Slowest relaxation of a stirred mixture of 3 species

N particles react by
2A ⇌ A + C, k = 3 forward, 1 back
A + B ⇌ 2C, k = 3 forward, 1 back
B + C ⇌ 2C, k = 1 forward, 1 back
at rates k·nn′/N, or k·n(n − 1)/N for like reactants. Bound the master equation's least nonzero decay rate Δ, over all compositions, as N → ∞.

All bounds are rounded outwards (lower ones down, upper ones up). The percentage width comes from the printed bounds.

Write dp/dt = −Hp/N. Detailed balance holds at A:B:C = 1:3:3, so H is similar to a sum of positive terms hᵢⱼ, one for each pair of particles. Two particles: H = [[6,−1], [−6,1]] on AA,AC; H = [[3,0,−2], [0,1,−2], [−3,−1,4]] on AB,BC,CC; and H = 0 on any other pair. So a pair term has norm 7.

Upper bounds. The fractions obey a′ = −3a² − 3ab + ac + c², b′ = −3ab − bc + 2c², c′ = 3a² + 6ab − ac + bc − 3c². Near an equilibrium, linear observables are eigenfunctions up to an error of order 1/√N, so each nonzero eigenvalue x of the linearized dynamics is at least Δ. Among the species present, its matrix is minus the Jacobian. For absent species it is instead minus the rate matrix of one such particle in that background, which counts as lost when a reaction leaves two of them. For example, by composition A:B:C,
0:1:0 has [[3,0,0], [0,0,0], [0,0,1]], x(x − 1)(x − 3) = 0, so Δ ≤ 1.
1:3:3 has [[12,3,−7], [9,6,−9], [−21,−9,16]]/7, x(7x² − 34x + 15) = 0, so Δ ≤ (17 − 2√46)/7 ≤ 0.4908.

Lower bounds. H² sums products of pair terms that coincide (≥ 0), share one particle (T) or are disjoint (R ≥ 0). If T + tR ≥ κH for n particles and some fixed t, averaging over the n-subsets of N particles gives T + tR(n − 3)/(N − 3) ≥ κH(N − 2)/(n − 2). For large N the left side is at most H², so Δ ≥ κ/(n − 2). For n = 3, κ is the least generalized eigenvalue away from the zero mode. On the class of connected states on which H acts:
AAA,AAB,AAC,ABB,ABC,ACC,BBC,BCC,CCC: H = [[18,0,−2,0,0,0,0,0,0], [0,12,0,0,−1,−2,0,0,0], [−18,0,8,0,0,−2,0,0,0], [0,0,0,6,0,0,0,−2,0], [0,−6,0,0,5,−2,0,0,−6], [0,−6,−6,0,−1,6,0,0,0], [0,0,0,0,0,0,2,−2,0], [0,0,0,−6,0,0,−2,6,−6], [0,0,0,0,−3,0,0,−2,12]], T = [[234,0,−38,0,0,4,0,0,0], [0,90,12,0,−10,−20,0,0,6], [−342,12,56,0,2,−14,0,0,0], [0,0,0,18,0,0,0,−10,12], [0,−60,12,0,26,0,0,8,−60], [108,−60,−42,0,0,24,0,0,6], [0,0,0,0,0,0,2,−6,12], [0,0,0,−30,12,0,−6,34,−78], [0,18,0,12,−30,6,4,−26,102]], (κ − 1)(3κ⁷ − 98κ⁶ + 1035κ⁵ − 3042κ⁴ − 10399κ³ + 55130κ² − 19023κ − 83510) = 0, κ = −3.376
That proves nothing.

Lower bounds on Δ as n grows. Knabe's version uses only the n-particle gap ε and the pair term's norm, and the other columns are κ/(n − 2):
n | largest matrix | gap ε of H ≥ | Knabe (ε − 7)/(n − 2) | t = 0 | t = 1 | t = 100 | seconds
3 | 9 | 0.8829 | none | fails (≈ −3.4) | fails (≈ −3.4) | fails (≈ −3.4) | 0.01
4 | 14 | 1.373 | none | fails (≈ −1.7) | fails (≈ −1.2) | fails (≈ −0.15) | 0.01
5 | 20 | 1.767 | none | fails (≈ −1.0) | fails (≈ −0.57) | 0.219 | 0.01
7 | 35 | 2.541 | none | fails (≈ −0.50) | fails (≈ −0.15) | 0.413 | 0.01
10 | 65 | 3.849 | none | fails (≈ −0.18) | 0.0692 | 0.474 | 0.03
15 | 135 | 6.273 | none | 0.00749 | 0.221 | 0.4846 | 0.1
25 | 350 | 11.18 | 0.181 | 0.102 | 0.332 | 0.4875 | 0.9

So 0.4875 ≤ Δ ≤ 0.4908, a width of 0.67% of the upper bound. A worst state (uncertified) at n = 25, t = 100 has mean composition 16:43:41%, against 14:43:43% for the best equilibrium above.